From DQ towards DQG, one inequality at a time: 3-silylcyclopropene (C₃H₆Si), (4e, 4o)

The model geometry is Cs, with these bond lengths in Å: C1–C2 1.29; C1–C3, C2–C3 1.51; Si–C3 1.89; C1–H1, C2–H2 1.06; C3–H3 1.09; Si–H4, Si–H5 1.47; Si–H6 1.46. Angles: C1–C3–Si 122°, H3–C3–Si 115°, H6–Si–C3 109°, H4–Si–C3 110°, H1–C1–C3 144°. Dihedrals: H4–Si–C3–C1 −90°, H1–C1–C3–Si 73°, C1–C3–Si–H6 about 30°, H5–Si–C3–C1 about 150°, H3–C3–Si–H6 180°. H is the Coulomb Hamiltonian of 4 electrons in the 4 natural orbitals of a ¹A′ CASSCF/cc-pVDZ solution, with 17 inner orbitals (12 a′, 5 a″) kept full. This finite model is defined by its integrals in double precision, and its lower bounds say nothing about the continuum.

Orbitals (Cs labels; main atomic weights):
1 (a′): σ(C3–H3); C3 2p 43%, H3 1s 43%
2 (a′): mixed; C1/C2 2p 95%
3 (a″): mixed; C1/C2 2p 100%
4 (a′): σ*(C3–H3); H3 1s 52%, C3 2p 28%

The determinant Φ with occupations |2200⟩ lies at −405.9199 hartree. E is H's lowest singlet eigenvalue, in millihartree (mEh) from there, and −E will be called the correlation energy. Starting from the DQ lower bound, how much does each short violated inequality of type G buy?

Energy bounds are rounded outwards (lower ones down, upper ones up). The gaps and percentages that follow come from the printed numbers.

⟨H⟩ is linear in the one- and two-electron density matrices (the moments), so its minimum under conditions that every state obeys is a lower bound, here certified in interval arithmetic. The minimizing moments are called the optimum. With annihilators a, occupations n = a†a and their total N, ⟨B†B⟩ ≥ 0 for any linear combination B of monomials aa (D), a†a† (Q) or a†a (G). The moments are spin-invariant, and obey the sum rules ⟨X(N − 4)⟩ = ⟨XS_z⟩ = 0 for X = 1 or a†a.

Full CI (12 ¹A′ functions) gives a state Ψ with the leading weights |2200⟩ 0.9505, |2020⟩ 0.0408, |0202⟩ 0.0077, |1102⟩ 0.0006, |0022⟩ 0.0003 and occupations 1.983, 1.917, 0.082, 0.017. Ψ proves E ≤ −43.8125 and is numerically exact, so a lower bound's gap to that is its own slack. DQ gives E ≥ −48.36, a gap of 10% of the correlation energy, and DQG gives E ≥ −43.8270 (0.033%, in 0.09 s). Each step below finds a few monomials that expose a violation in the last optimum, imposes the condition on all their combinations (a small block of its matrix), and minimizes again. Progress is given as a share of the way from DQ to DQG. Moments are uncertified, and those of the DQ optimum include the occupations 1.981, 1.925, 0.075, 0.019.

Step 1. The optimum violates G on orbital 4 [σ*(C3–H3)]. For B = a†₄↑a₄↓, B†B = (1−n₄↑)n₄↓ = n₄↓ − n₄↑n₄↓ has the rounded mean 0.000 in Ψ, but −0.005 in that optimum. Then E ≥ −44.16, up by 4.20, and 93% of the way.

Step 2. The optimum violates G on orbitals 1 [σ(C3–H3)], 2 [mixed] and 4 [σ*(C3–H3)]. Take B₁ = a†₁↑a₄↓ and B₂ = a†₂↑a₂↓.
rounded mean of | Ψ | after step 1
B₁†B₁ = (1−n₁↑)n₄↓ = n₄↓ − n₁↑n₄↓ | 0.008 | 0.008
B₂†B₂ = (1−n₂↑)n₂↓ = n₂↓ − n₂↑n₂↓ | 0.000 | 0.000
B₁†B₂ = a†₄↓a₁↑a†₂↑a₂↓ = −a†₂↑a†₄↓a₂↓a₁↑ | 0.000 | −0.011
In the last column B₂ has a mean square of about zero, which by Cauchy–Schwarz leaves no room for such a cross term. For B = B₁ + B₂, ⟨B†B⟩ = 0.008 + 0.000 − 2×0.011 = −0.014, against 0.008 in Ψ. Then E ≥ −43.99, up by 0.17, and 96% of the way.

Step 3. The optimum violates G on orbitals 1 [σ(C3–H3)], 2 [mixed] and 4 [σ*(C3–H3)]. Take B₁ = a†₄↑a₁↓, B₂ = a†₁↑a₄↓ and B₃ = a†₂↑a₂↓.
rounded mean of | Ψ | after step 2
B₁†B₁ = n₁↓(1−n₄↑) = n₁↓ − n₁↓n₄↑ | 0.9913 | 0.9912
B₂†B₂ = (1−n₁↑)n₄↓ = n₄↓ − n₁↑n₄↓ | 0.0083 | 0.0081
B₃†B₃ = (1−n₂↑)n₂↓ = n₂↓ − n₂↑n₂↓ | 0.0004 | 0.0002
B₁†B₂ = a†₁↓a₄↑a†₁↑a₄↓ = −a†₁↑a†₁↓a₄↓a₄↑ | 0.0891 | 0.0903
B₁†B₃ = a†₁↓a₄↑a†₂↑a₂↓ = −a†₁↓a†₂↑a₄↑a₂↓ | 0.0000 | −0.0013
B₂†B₃ = a†₄↓a₁↑a†₂↑a₂↓ = −a†₂↑a†₄↓a₂↓a₁↑ | 0.0000 | −0.0013
For B = B₁ − 9B₂ − 8B₃, the last column gives ⟨B†B⟩ = 0.9912 + 81×0.0081 + 64×0.0002 − 18×0.0903 + 16×0.0013 − 144×0.0013 = −0.1317, against 0.0854 in Ψ. Then E ≥ −43.96, up by 0.03, and 97% of the way.

Step 4. The optimum violates G on orbitals 1 [σ(C3–H3)] and 3 [mixed]. Take B₁ = a†₁↑a₁↓ and B₂ = a†₃↑a₃↓.
rounded mean of | Ψ | after step 3
B₁†B₁ = (1−n₁↑)n₁↓ = n₁↓ − n₁↑n₁↓ | 0.0004 | 0.0000
B₂†B₂ = (1−n₃↑)n₃↓ = n₃↓ − n₃↑n₃↓ | 0.0000 | −0.0002
B₁†B₂ = a†₁↓a₁↑a†₃↑a₃↓ = a†₁↓a†₃↑a₃↓a₁↑ | 0.0000 | 0.0014
The last column's −0.0002 for B₂ is already impossible, and the cross term makes it worse. For B = B₁ − B₂, ⟨B†B⟩ = 0.0000 − 0.0002 − 2×0.0014 = −0.0030, against 0.0004 in Ψ. Then E ≥ −43.93, up by 0.03, and 98% of the way.

Step 5. The optimum violates G on orbitals 1 [σ(C3–H3)], 3 [mixed] and 4 [σ*(C3–H3)]. Take B₁ = a†₄↓a₁↓, B₂ = n₃↑ and B₃ = a†₁↑a₄↑.
rounded mean of | Ψ | after step 4
B₁†B₁ = n₁↓(1−n₄↓) = n₁↓ − n₁↓n₄↓ | 0.9913 | 0.9912
B₂†B₂ = n₃↑ | 0.0412 | 0.0412
B₃†B₃ = (1−n₁↑)n₄↑ = n₄↑ − n₁↑n₄↑ | 0.0083 | 0.0083
B₁†B₂ = n₃↑a†₁↓a₄↓ | 0.0000 | 0.0044
B₁†B₃ = a†₁↓a₄↓a†₁↑a₄↑ = a†₁↑a†₁↓a₄↓a₄↑ | −0.0891 | −0.0899
B₂†B₃ = n₃↑a†₁↑a₄↑ | 0.0000 | 0.0045
For B = B₁ − B₂ + 10B₃, the last column gives ⟨B†B⟩ = 0.9912 + 0.0412 + 100×0.0083 − 2×0.0044 − 20×0.0899 − 20×0.0045 = −0.0344, against 0.0805 in Ψ. Then E ≥ −43.92, up by 0.01, and 98% of the way.

Step 6. The optimum violates G on orbitals 1 [σ(C3–H3)] and 2 [mixed]. Take B₁ = a†₁↑a₂↓ and B₂ = a†₂↑a₂↓.
rounded mean of | Ψ | after step 5
B₁†B₁ = (1−n₁↑)n₂↓ = n₂↓ − n₁↑n₂↓ | 0.00767 | 0.00539
B₂†B₂ = (1−n₂↑)n₂↓ = n₂↓ − n₂↑n₂↓ | 0.00036 | 0.00015
B₁†B₂ = −n₂↓a†₂↑a₁↑ | −0.00149 | −0.00121
In the last column the cross term's size exceeds the Cauchy–Schwarz limit √(0.00539×0.00015) = 0.00090. For B = B₁ + 4B₂, ⟨B†B⟩ = 0.00539 + 16×0.00015 − 8×0.00121 = −0.00189, against 0.00151 in Ψ. Then E ≥ −43.91, up by 0.01, and 98% of the way.

Step 7. The optimum violates G on orbitals 1 [σ(C3–H3)], 3 [mixed] and 4 [σ*(C3–H3)]. Take B₁ = a†₄↑a₁↓, B₂ = a†₁↑a₄↓ and B₃ = a†₃↑a₃↓.
rounded mean of | Ψ | after step 6
B₁†B₁ = n₁↓(1−n₄↑) = n₁↓ − n₁↓n₄↑ | 0.99132 | 0.99123
B₂†B₂ = (1−n₁↑)n₄↓ = n₄↓ − n₁↑n₄↓ | 0.00830 | 0.00832
B₃†B₃ = (1−n₃↑)n₃↓ = n₃↓ − n₃↑n₃↓ | 0.00000 | 0.00000
B₁†B₂ = a†₁↓a₄↑a†₁↑a₄↓ = −a†₁↑a†₁↓a₄↓a₄↑ | 0.08907 | 0.08970
B₁†B₃ = a†₁↓a₄↑a†₃↑a₃↓ = −a†₁↓a†₃↑a₄↑a₃↓ | 0.00000 | 0.00018
B₂†B₃ = a†₄↓a₁↑a†₃↑a₃↓ = −a†₃↑a†₄↓a₃↓a₁↑ | 0.00000 | 0.00018
For B = B₁ − 10B₂ + 18B₃, the last column gives ⟨B†B⟩ = 0.99123 + 100×0.00832 + 324×0.00000 − 20×0.08970 + 36×0.00018 − 360×0.00018 = −0.02909, against 0.03992 in Ψ. Then E ≥ −43.91, with no visible gain.

Step 8. The optimum violates G on orbitals 1 [σ(C3–H3)], 2 [mixed] and 4 [σ*(C3–H3)]. Take B₁ = a†₄↑a₁↓, B₂ = a†₄↑a₂↓ and B₃ = a†₁↑a₄↓.
rounded mean of | Ψ | after step 7
B₁†B₁ = n₁↓(1−n₄↑) = n₁↓ − n₁↓n₄↑ | 0.99132 | 0.99123
B₂†B₂ = n₂↓(1−n₄↑) = n₂↓ − n₂↓n₄↑ | 0.95057 | 0.95204
B₃†B₃ = (1−n₁↑)n₄↓ = n₄↓ − n₁↑n₄↓ | 0.00830 | 0.00832
B₁†B₂ = (1 − n₄↑)a†₁↓a₂↓ | −0.00158 | −0.00154
B₁†B₃ = a†₁↓a₄↑a†₁↑a₄↓ = −a†₁↑a†₁↓a₄↓a₄↑ | 0.08907 | 0.08973
B₂†B₃ = a†₂↓a₄↑a†₁↑a₄↓ = −a†₁↑a†₂↓a₄↓a₄↑ | −0.01672 | −0.01564
For B = 5B₁ − B₂ − 53B₃, the last column gives ⟨B†B⟩ = 25×0.99123 + 0.95204 + 2809×0.00832 + 10×0.00154 − 530×0.08973 − 106×0.01564 = −0.09567, against 0.08465 in Ψ. Then E ≥ −43.91, with no visible gain.

Step 9. The optimum violates G on orbitals 3 [mixed] and 4 [σ*(C3–H3)]. Take B₁ = a†₃↑a₃↓ and B₂ = a†₄↑a₄↓.
rounded mean of | Ψ | after step 8
B₁†B₁ = (1−n₃↑)n₃↓ = n₃↓ − n₃↑n₃↓ | 0.00000 | 0.00001
B₂†B₂ = (1−n₄↑)n₄↓ = n₄↓ − n₄↑n₄↓ | 0.00001 | 0.00000
B₁†B₂ = a†₃↓a₃↑a†₄↑a₄↓ = a†₃↓a†₄↑a₄↓a₃↑ | 0.00000 | −0.00005
In the last column B₂ has a mean square of about zero, which by Cauchy–Schwarz leaves no room for such a cross term. For B = B₁ + B₂, ⟨B†B⟩ = 0.00001 + 0.00000 − 2×0.00005 = −0.00009, against 0.00001 in Ψ. Then E ≥ −43.91, with no visible gain.

Step 10. The optimum violates G on orbitals 1 [σ(C3–H3)] and 2 [mixed]. Take B₁ = a†₂↑a₁↓, B₂ = a†₁↑a₂↓ and B₃ = a†₂↑a₂↓.
rounded mean of | Ψ | after step 9
B₁†B₁ = n₁↓(1−n₂↑) = n₁↓ − n₁↓n₂↑ | 0.04078 | 0.03923
B₂†B₂ = (1−n₁↑)n₂↓ = n₂↓ − n₁↑n₂↓ | 0.00767 | 0.00617
B₃†B₃ = (1−n₂↑)n₂↓ = n₂↓ − n₂↑n₂↓ | 0.00036 | 0.00026
B₁†B₂ = a†₁↓a₂↑a†₁↑a₂↓ = −a†₁↑a†₁↓a₂↓a₂↑ | −0.00046 | −0.00057
B₁†B₃ = (1 − n₂↑)a†₁↓a₂↓ | −0.00149 | −0.00132
B₂†B₃ = −n₂↓a†₂↑a₁↑ | −0.00149 | −0.00126
For B = B₁ + 4B₂ + 18B₃, the last column gives ⟨B†B⟩ = 0.03923 + 16×0.00617 + 324×0.00026 − 8×0.00057 − 36×0.00132 − 144×0.00126 = −0.01133, against 0.00826 in Ψ. Then E ≥ −43.90, up by 0.01, and 98% of the way.

Some later steps, taken in the same way:
step | type | the block's lowest eigenvalue | E ≥ | of the way | gap over −E
14 | G | −0.000004 | −43.88 | 99% | 0.15%

At step 10, withdrawing the block of step 1, 2, 3, 4, 5, 6, 7, 8, 9 or 10 would cost under 0.01, under 0.01, under 0.01, under 0.01, under 0.01, under 0.01, under 0.01, under 0.01, under 0.01 or 0.01 mEh. After step 14 the search finds nothing more to add. After step 14, the whole matrix still has an eigenvalue of −0.00058 in G.